Four bosons in a row of four wells, in one dimension

Four bosons (ħ = m = 1) move in the continuum on the whole line, in the potential v(x) = −6.5 exp(−(x + 3.75)²/0.5625) − 6.5 exp(−(x + 1.25)²/0.5625) − 7 exp(−(x − 1.25)²/0.5625) − 7 exp(−(x − 3.75)²/0.5625). They have the softened dipolar repulsion w(r) = 0.5/(r² + 1)^(3/2). E is the lowest level, and E′ the second level.

Bounds, including those on v, orbital energies and Onsager's cost, are rounded outwards (lower ones down, upper ones up). Gaps and the percentage recovered come from the printed numbers.

Cutting the line at ±7 with Neumann conditions can only lower E, and v ≥ −0.001 outside. With one, two, three or four particles out there, their repulsion dropped and the rest bounded as below, the energy is at least −14.164 − 0.001 = −14.165, −9.673 − 2 × 0.001 = −9.675, −4.874 − 3 × 0.001 = −4.877 or −4 × 0.001 = −0.004. So a lower bound for |x| < 7 holds on the whole line, up to −14.165.

Inside the cuts, orbitals 1 to 4 have energies of at least −4.874, −4.824, −4.467, −4.410. Dropping w gives E ≥ −4 × 4.874 = −19.496.

Onsager: w is positive definite, so the four particles with countercharges 0.4, 0.4, 1.3 and 1.3 at −3.75, −1.25, 1.25 and 3.75 have energy ≥ 0, self-terms included. In place of their repulsion, v gains 0.4w(|x + 3.75|) + 0.4w(|x + 1.25|) + 1.3w(|x − 1.25|) + 1.3w(|x − 3.75|), at a cost of ½(4 + 0.4² + 0.4² + 1.3² + 1.3²)w(0) + 2.37w(2.5) + 1.04w(5) + 0.52w(7.5) ≤ 1.991. The new levels inside the cuts give E ≥ −4 × 4.285 − 1.991 = −19.131, recovering 41% of w's effect (about 0.893).

A preliminary trial state gives E ≤ −18.6. Bazley's inequality w ≥ P[P(w + c)⁻¹P]⁻¹P − c holds for any projection P and shift c > 0. If P keeps the orbital products with energy under the cutoff −18.6 + 6c, all others stay at or above −18.6, and a finite matrix gives the bound. Projected singly, the pairs in the orbitals (1,1,1,1), even or odd under exchange, would trade means for harmonic means:
pair | number | ⟨w⟩ | 1/⟨1/(w + 0.05)⟩ − 0.05
(1,1) even | 6 | 0.209 | 0.082
First order is about −19.496 + 6 × 0.209 ≈ −18.242. The cutoff −18.3 keeps 22 states and gives −18.651. The best trial state's main configurations in the first eight orbitals have these uncertified weights.
orbitals | energy | in that matrix's lowest state | in the best trial state
(1,1,1,3) | −3 × 4.874 − 4.467 = −19.089 | 0.5654 | 0.6651
(1,2,2,3) | −4.874 − 2 × 4.824 − 4.467 = −18.989 | 0.1355 | 0.1631
(1,1,1,4) | −3 × 4.874 − 4.410 = −19.032 | 0.0137 | 0.0586
(1,1,1,1) | −4 × 4.874 = −19.496 | 0.1563 | 0.0374
(1,2,2,4) | −4.874 − 2 × 4.824 − 4.410 = −18.932 | 0.0041 | 0.0159
(1,1,2,3) | −2 × 4.874 − 4.824 − 4.467 = −19.039 | 0.0186 | 0.0152
(1,1,2,2) | −2 × 4.874 − 2 × 4.824 = −19.396 | 0.0552 | 0.0117
all others | – | 0.0512 | 0.0330

Rayleigh–Ritz with walls at ±7 gives upper bounds, and gaps are relative to w's effect, 0.893.
c | cutoff | Neumann states | lower | upper | gap | time
0.05 | −18.3 | 22 | −18.651 | −18.601 | 5.6% | 30 ms
0.5 | −15.6 | 54 | −18.618 | −18.601 | 1.9% | 40 ms
1 | −12.6 | 209 | −18.6086 | −18.6028 | 0.65% | 60 ms
2 | −6.6 | 1136 | −18.60411 | −18.60346 | 0.073% | 0.60 s
So −18.60411 ≤ E ≤ −18.60346. Removing particles in turn leaves three particles in [−14.16303, −14.16231], costing 4.44043 to 4.44180, then two particles in [−9.67220, −9.67219], costing 4.49011 to 4.49084, then one particle in [−4.87326, −4.87324], costing 4.79893 to 4.79896.

The same method encloses the other states.
state | bound without w (inside the cuts) | main orbitals and weight | lower | upper | minus E
second level | −19.446 | (1,1,1,4), 39% | −18.55624 | −18.55541 | [0.04722, 0.04870]
third level | −19.396 | (2,2,2,3), 37% | −18.50843 | −18.50793 | [0.09503, 0.09618]

Other repulsions give:
w | E | E′ − E
0.05/(r² + 1)^(3/2) | [−19.37939, −19.37933] | [0.08980, 0.08994]
0.125/(r² + 1)^(3/2) | [−19.22583, −19.22555] | [0.13130, 0.13197]
0.25/(r² + 1)^(3/2) | [−18.98698, −18.98602] | [0.15274, 0.15423]
0.75/(r² + 1)^(3/2) | [−18.44198, −18.44152] | [0.08242, 0.08588]